Density-matrix bounds for ArO⁺ as its bond stretches, (9e, 6o)

The bond length is set to r = 1.5, 1.72, 2.1, 2.5, 2.9, 3.4 and 4.3 Å. At each point H is the Coulomb Hamiltonian of 9 electrons in the 6 natural orbitals of a ²B₁ CASSCF/cc-pVDZ solution, with 8 inner orbitals (5 a₁, 1 b₁, 2 b₂) kept full. This finite model is defined by its integrals in double precision, and its lower bounds say nothing about the continuum.

Orbitals at 1.72 Å (C2v labels; main atomic weights):
1 (b₂): π*; O 2p 84%, Ar 3p 16%
2 (a₁): O 2sσ
3 (b₁): Ar 3pπ
4 (a₁): σ; Ar 3p 57%, O 2p 38%
5 (b₁): O 2pπ
6 (a₁): σ*; O 2p 59%, Ar 3p 35%

E(r) is H's lowest doublet eigenvalue, in millihartree (mEh) from −601.047 hartree. The correlation energy will mean its depth below Φ, the high-spin determinant of these orbitals with most weight in that state. How do the lower bounds hold up along this path, and what do they prove about its shape?

Energy bounds are rounded outwards (lower ones down, upper ones up). The gaps and percentages that follow come from the printed numbers, and are rounded up where marked ≤.

⟨H⟩ is linear in the one- and two-electron density matrices (the moments), so its minimum under conditions that every state obeys is a lower bound, here certified in interval arithmetic. The minimizing moments are called the optimum. With annihilators a, occupations n = a†a and their total N, ⟨B†B⟩ ≥ 0 for any linear combination B of monomials aa (D), a†a† (Q) or a†a (G). For aaa (T1) or a†aa (T2), the three-electron terms cancel in ⟨B†B + BB†⟩ ≥ 0. With S_z = S = 1/2, the sum rules are ⟨X(N↑ − 5)⟩ = ⟨X(N↓ − 4)⟩ = ⟨XS₊⟩ = 0 for X = 1 or a†a.

Full CI gives the trial state Ψ (²B₁), which is numerically exact, so the gaps below are the lower bounds' own slack.
r | natural occupations | weight of Φ | correlation energy | E ≤
1.5 Å | 2.00 2.00 1.99 1.96 1.01 0.05 | 0.97 | 40.0 | −14.595
1.72 Å | 2.00 2.00 1.99 1.92 1.01 0.09 | 0.95 | 50.7 | −50.284
2.1 Å | 2.00 2.00 1.99 1.82 1.00 0.20 | 0.89 | 71.7 | −39.138
2.5 Å | 2.00 2.00 1.99 1.58 1.00 0.43 | 0.73 | 122 | −12.141
2.9 Å | 2.00 2.00 2.00 1.28 1.00 0.72 | 0.54 | 199 | 0.175
3.4 Å | 2.00 2.00 2.00 1.10 1.00 0.90 | 0.43 | 266 | 3.736
4.3 Å | 2.00 2.00 2.00 1.02 1.00 0.98 | 0.38 | 316 | 4.121
At 2.9 Å, 3.4 Å and 4.3 Å, Φ is a poor reference. It may lie well above the Hartree–Fock determinant, which would make the relative gaps there look smaller.

Lower bounds, with each gap as a share of the correlation energy:
r | DQ | DQG | DQG+T1 | DQG+T1+T2
1.5 Å | −53.2 (97%) | −14.975 (0.95%) | −14.844 (0.62%) | −14.596 (≤ 0.0025%)
1.72 Å | −83.0 (65%) | −50.501 (0.43%) | −50.457 (0.34%) | −50.285 (≤ 0.0020%)
2.1 Å | −56.58 (24%) | −39.226 (0.12%) | −39.219 (0.11%) | −39.139 (≤ 0.0014%)
2.5 Å | −35.2 (19%) | −12.177 (0.030%) | −12.177 (0.030%) | −12.142 (≤ 0.00082%)
2.9 Å | −25.5 (13%) | 0.166 (0.0045%) | 0.166 (0.0045%) | 0.174 (≤ 0.00051%)
3.4 Å | −18.5 (8.4%) | 3.734 (≤ 0.00076%) | 3.734 (≤ 0.00076%) | 3.735 (≤ 0.00038%)
4.3 Å | −15.42 (6.2%) | 4.120 (≤ 0.00032%) | 4.120 (≤ 0.00032%) | 4.120 (≤ 0.00032%)
mean seconds | 0.09 | 0.2 | 0.3 | 1.2

Next is the DQG optimum, uncertified. An eigenvalue is the least value of a condition's mean square over B with coefficients of norm 1 (– if above −10⁻⁵). Points where its gap is at most 0.002 mEh are left out.
r | DQG gap | largest difference from Ψ's occupations | T1 eigenvalue | T2 eigenvalue | gap closed by T1
1.5 Å | 0.380 | 0.0012 | −0.00068 | −0.0014 | 34%
1.72 Å | 0.217 | 0.0010 | −0.00052 | −0.0011 | 20%
2.1 Å | 0.088 | 0.0012 | −0.00022 | −0.0012 | 8.0%
2.5 Å | 0.036 | 0.0010 | −0.00015 | −0.00090 | 0%
2.9 Å | 0.009 | 0.0006 | −0.00002 | −0.00020 | 0%

At 1.5 Å, where the DQG gap is largest in mEh, Ψ has the leading weights |222210⟩ 0.972, |222012⟩ 0.017, |221121⟩ 0.0064 (digits are occupations of that point's natural orbitals, in order). The DQG optimum violates T2, for example on orbitals 4 [σ], 5 [O 2pπ] and 6 [σ*]. For B = a†₅↑a₆↓a₄↓ (braces are anticommutators), {B†, B} = n₄↓(1−n₅↑)n₆↓ + (1−n₄↓)n₅↑(1−n₆↓) = n₅↑ − n₄↓n₅↑ + n₄↓n₆↓ − n₅↑n₆↓ has the mean 0.0001 in Ψ, but −0.0002 in that optimum. Alone, this inequality gives E ≥ −14.961, closing 3.7% of the gap.

That optimum also violates T1, for example on orbitals 1 [π*], 2 [σ on O], 4 [σ] and 6 [σ*]. Take B₁ = a₄↓a₁↓a₁↑, B₂ = a₄↓a₂↓a₂↑ and B₃ = a₆↓a₆↑a₄↓.
rounded mean of | Ψ | DQG
{B₁†, B₁} = n₁↑n₁↓n₄↓ + (1−n₁↑)(1−n₁↓)(1−n₄↓) = 1 − n₁↑ − n₁↓ − n₄↓ + n₁↑n₁↓ + n₁↑n₄↓ + n₁↓n₄↓ | 0.97763 | 0.97741
{B₂†, B₂} = n₂↑n₂↓n₄↓ + (1−n₂↑)(1−n₂↓)(1−n₄↓) | 0.97670 | 0.97670
{B₃†, B₃} = n₄↓n₆↑n₆↓ + (1−n₄↓)(1−n₆↑)(1−n₆↓) | 0.00240 | 0.00190
{B₁†, B₂} = [n₄↓ + (1−n₄↓)]a†₁↑a†₁↓a₂↓a₂↑ = a†₁↑a†₁↓a₂↓a₂↑ | 0.00105 | 0.00111
{B₁†, B₃} = [n₄↓ + (1−n₄↓)]a†₁↑a†₁↓a₆↓a₆↑ = a†₁↑a†₁↓a₆↓a₆↑ | −0.03065 | −0.03154
{B₂†, B₃} = [n₄↓ + (1−n₄↓)]a†₂↑a†₂↓a₆↓a₆↑ = a†₂↑a†₂↓a₆↓a₆↑ | −0.03314 | −0.03397
For B = B₁ + B₂ + 25B₃, the last column gives ⟨B†B + BB†⟩ = 0.97741 + 0.97670 + 625×0.00190 + 2×0.00111 − 50×0.03154 − 50×0.03397 = −0.13167, against 0.26693 in Ψ. Alone, this 3×3 block gives E ≥ −14.966, closing 2.4% of the gap.

At 1.72 Å, Ψ has the leading weights |222210⟩ 0.949, |222012⟩ 0.036, |222111⟩ 0.0050. The DQG optimum violates T1, for example on orbitals 1 [π*], 2 [O 2sσ], 4 [σ] and 6 [σ*]. Take B₁ = a₄↓a₁↓a₁↑, B₂ = a₄↓a₂↓a₂↑ and B₃ = a₆↓a₆↑a₄↓.
rounded mean of | Ψ | DQG
{B₁†, B₁} = n₁↑n₁↓n₄↓ + (1−n₁↑)(1−n₁↓)(1−n₄↓) = 1 − n₁↑ − n₁↓ − n₄↓ + n₁↑n₁↓ + n₁↑n₄↓ + n₁↓n₄↓ | 0.95528 | 0.95519
{B₂†, B₂} = n₂↑n₂↓n₄↓ + (1−n₂↑)(1−n₂↓)(1−n₄↓) | 0.95478 | 0.95496
{B₃†, B₃} = n₄↓n₆↑n₆↓ + (1−n₄↓)(1−n₆↑)(1−n₆↓) | 0.00373 | 0.00339
{B₁†, B₂} = [n₄↓ + (1−n₄↓)]a†₁↑a†₁↓a₂↓a₂↑ = a†₁↑a†₁↓a₂↓a₂↑ | 0.00174 | 0.00181
{B₁†, B₃} = [n₄↓ + (1−n₄↓)]a†₁↑a†₁↓a₆↓a₆↑ = a†₁↑a†₁↓a₆↓a₆↑ | −0.04099 | −0.04193
{B₂†, B₃} = [n₄↓ + (1−n₄↓)]a†₂↑a†₂↓a₆↓a₆↑ = a†₂↑a†₂↓a₆↓a₆↑ | −0.04005 | −0.04072
For B = B₁ + B₂ + 21B₃, the last column gives ⟨B†B + BB†⟩ = 0.95519 + 0.95496 + 441×0.00339 + 2×0.00181 − 42×0.04193 − 42×0.04072 = −0.06254, against 0.15479 in Ψ. Alone, this 3×3 block gives E ≥ −50.499, closing 0.9% of the gap.

One point's lower bound and another's upper bound enclose E(4.3 Å) − E(1.72 Å), which the trial energies put at 54.405.
conditions | at least | at most | width over that
DQG | 4.120 − (−50.284) = 54.404 | 4.121 − (−50.501) = 54.622 | 0.40%
DQG+T1 | 4.120 − (−50.284) = 54.404 | 4.121 − (−50.457) = 54.578 | 0.32%
DQG+T1+T2 | 4.120 − (−50.284) = 54.404 | 4.121 − (−50.285) = 54.406 | 0.0037%
DQG proves that 1.72 Å is the lowest of these points in this orbital space, whereas DQ cannot rule out 1.5 Å or 2.1 Å.